Bounds on the inversion barrier of AsH₃⁺

AsH₃⁺ has three equal bonds from As, spaced evenly about the z axis at the polar angle ∠HAsz, one of them in the yz plane. The geometries, and the symmetries whose lowest states are wanted, are (each labelled in its own group):
∠HAsz | As–H | state | configuration
73° | 1.51 Å | ²A′ in Cs | 7a₁² 5e⁴ 8a₁¹
80° | 1.50 Å | ²A′ in Cs | 7a₁² 5e⁴ 8a₁¹
90° | 1.49 Å | ²B₂ in C₂v | 8a₁² 9a₁² 4b₁² 4b₂¹

At each geometry Ĥ is the Coulomb Hamiltonian of 7 electrons (28 more are frozen) in 7 orbitals: the highest occupied orbitals of restricted Hartree–Fock in cc-pVTZ, and the virtual combinations that complete the STO-3G space by largest overlap. Its rounded integrals define a finite-basis problem, not the continuum one. Bound the energy differences, in mEh, from k Lanczos steps on each Hartree–Fock (HF) determinant. Bounds are rounded outwards. Widths are taken from the printed bounds; other table entries, intermediate steps and diagnostics use unrounded values.

As exceptions, Ritz differences, bounds on differences and percentages based on them come from bounds that are already rounded. The percentage after “at least” is rounded down.

Count each spectrum from its own HF energy (−2235.658 Eh at 73°), so that the first Lanczos element is a₁ = 0. Later diagonal elements are a_k, and off-diagonal ones b_k. β is the second level rounded down, proved by an untimed Cholesky factorization of the whole matrix with its lowest state lifted. Percentages are the largest uncertified weights of excitations.
∠HAsz | HF energy | states | second level | β | largest part of b₁² | b₁ | a₂ | b₂
73° | 0 | 404 | 91% 5e → 8a₁ | 178 | 31% 5e² → 6e² | 233.61 | 1281.65 | 418.88
80° | 3.28823 | 404 | 92% 5e → 8a₁ | 203 | 30% 5e² → 6e² | 235.17 | 1292.24 | 427.89
90° | 10.19722 | 188 | 80% 9a₁ → 10a₁ | 412 | 11% 8a₁ 9a₁ → 10a₁ 11a₁ | 238.42 | 1292.29 | 443.85

The lowest Ritz value U is an upper bound, and Temple's U − σ²/(β − U) a lower one. Lehmann's, the best from the same moments, is the lowest level after adding the diagonal element that makes β an eigenvalue. Take k = 2. At 73°, U = 1281.65/2 − √(1281.65²/4 + 233.61²) ≈ −41.25, with the residual σ = 418.88×41.25/√(233.61² + 41.25²) = 72.84, so Temple gives −41.25 − 72.84²/219.25 ≈ −65.5. Lehmann's extra element is 178 + 418.88²/(1281.65 − 178 + 233.61²/178) = 302.4, which gives −63.2. At 90°, U = 1292.29/2 − √(1292.29²/4 + 238.42²) ≈ −42.58, with the residual σ = 443.85×42.58/√(238.42² + 42.58²) = 78.03, so Temple gives −42.58 − 78.03²/454.58 ≈ −56.0. Lehmann's extra element is 412 + 443.85²/(1292.29 − 412 + 238.42²/412) = 605.5, which gives −54.3.

To enclose the difference between 90° and 73° (uncertified, 7.886), start from that of the HF energies, add a bound on the first one's correlation energy, and subtract the opposite bound on the second's. The correlation energies shown use Lehmann's bound:
k | ms | correlation, 73° | correlation, 90° | Ritz difference (no bound) | Temple | Lehmann | width/difference
1 | 0.6 | [−306.7, 0] | [−138.0, 0] | 10.2 | [−127.9, 316.9] | [−127.9, 316.9] | 56
2 | 1 | [−63.2, −41.2] | [−54.3, −42.5] | 8.9 | [−4.7, 33.2] | [−3.0, 30.9] | 4.3
3 | 1 | [−46.6, −43.9] | [−47.7, −45.8] | 8.30 | [5.8, 11.4] | [6.3, 11.0] | 0.60
4 | 2 | [−44.93, −44.29] | [−46.98, −46.44] | 8.05 | [7.10, 8.94] | [7.50, 8.69] | 0.15
6 | 2 | [−44.493, −44.441] | [−46.782, −46.748] | 7.89 | [7.830, 7.968] | [7.856, 7.943] | 0.011
8 | 3 | [−44.457, −44.452] | [−46.766, −46.764] | 7.89 | [7.882, 7.892] | [7.883, 7.891] | 0.0010

Against the uncertified −44.454 and −46.765, the printed upper bounds at k = 4 are off by 0.164 and 0.325, which cancel to 0.161 in their difference. In the enclosure they add, along with Lehmann's 0.476 and 0.215, to 1.18 before its own rounding. The first row to prove that 90° lies above 73° is k = 3. Correlation within this space lowers the difference by at least 22%.

∠HAsz | largest weights (uncertified) | correlation, k = 8 | above 73° | kJ/mol | CCSD(T), kJ/mol
73° | 96% ROHF and 1.1% 5e² → 6e² | [−44.457, −44.452] | 0 | 0 | 0
80° | 96% ROHF | [−44.974, −44.968] | [2.766, 2.778] | [7.26, 7.30] | 4.9
90° | 96% ROHF | [−46.766, −46.764] | [7.883, 7.891] | [20.69, 20.72] | 15.1

No other symmetry of the same spin in this space falls below these bounds. So in this model any path from 73° through the 90° geometry climbs at least 20.69 kJ/mol; other paths are not bounded. The last column, uncertified, correlates the valence electrons in all of cc-pVTZ. It puts 90° 27% below the middle of its interval, an effect of the small space that the bounds do not cover.